Delsarte–Yudin bounds for 14 particles on the sphere S⁶ with the soft-core repulsion 1/(1 + r³)

N = 14 classical particles lie on the unit sphere in ℝ⁷, and r is the chord between two. The energy E sums 1/(1 + r³) over all 91 pairs, and E₀ is its minimum. Particles may coincide.

Bounds, including those on the energy's second difference in N, are rounded outwards (lower ones down, upper ones up). Gaps and the slack on the trial come from the printed bounds.

Write 1/(1 + r³) as f(t), with t = x·y = 1 − r²/2. The zonal polynomials of S⁶ are P₁ = t, P₂ = (7t² − 1)/6, P₃ = (3t³ − t)/2, P₄ = (33t⁴ − 18t² + 1)/16, P₅ = (143t⁵ − 110t³ + 15t)/48, … By the addition theorem, each structure factor S_k = 1 + (1/7) Σ_pairs P_k(t) is a sum of squares. For h = Σ c_k P_k,
E = 98 c₀ − 7 h(1) + Σ_pairs (f − h) + 7 Σ_(k≥1) c_k S_k,
so E₀ ≥ 98 c₀ − 7 h(1) if h ≤ f and c₁, c₂, … ≥ 0. Numerically f = 0.302 + 0.356 P₁ + 0.262 P₂ + 0.134 P₃ + 0.0381 P₄ − 0.0105 P₅ − 0.0248 P₆ − 0.0223 P₇ + … The negative P₅ term rules out h = f.

Linear programs find h, and interval arithmetic proves h ≤ f. The dual optimum (uncertified) gives a particle w partners at each contact point t, and its first negative S_k shows the least degree worth trying next.
degree | t (w) with w ≥ 0.01 | f(t) | lower bound | next S_k ≤ −0.002 (k ≤ 14) | seconds
1 | −0.077 (13) | 0.24 | 21.869 | S₂ = −1.1 | 0.07
2 | −1 (1), 0 (12) | 0.111, 0.261 | 22.7189032 | – | 0.05

The best of 300 descents has, numerically, the same distances around every particle. Its pairs lie at t = −1 (×7), 0 (×84), where f = 0.1111, 0.2612. Its S_k start 0, 0, 0, 2.8, 0, 1.6, 0. Its verified energy gives 22.7189032 ≤ E₀ ≤ 22.7189033. Random positions average 27.478, so the correlation energy (the amount that the upper bound saves) is 4.759. Relative to the correlation energy, the gap is 18% at degree 1 and under 0.0001% at 2.

A short certificate is exactly
h = 0.28111 + 0.2895 P₁ + 0.1195 P₂,
with h ≤ f proved on 13 subintervals. It has h(1) = 0.69011 against f(1) = 1, so E₀ ≥ 22.718010. Its slack on the trial is 0.000893. From unrounded values, the S_k supply under 0.1% of that. The table shares out the rest, assigning the trial's pairs to the nearest local minimum of f − h.
t | P₁, P₂ | f | h | pairs | share of slack
−1 | −1, 1 | 0.11111 | 0.11111 | 7 | 0.9%
0.0002 | 0.0002, −0.167 | 0.26126 | 0.26125 | 84 | 99.1%
1 | 1, 1 | 1.00000 | 0.69011 | 0 | 0%

The same h gives E₀ ≥ 0.140555N² − 0.345055N for every N.
N | lower | upper
12 | 16.0992 | 16.1903
13 | 19.2680 | 19.3240
14 | 22.718010 | 22.7189033
15 | 26.449 | 26.604
16 | 30.461 | 30.717
With the best bounds for 14, this puts E₀(15) − 2E₀(14) + E₀(13) between 0.27 and 0.50.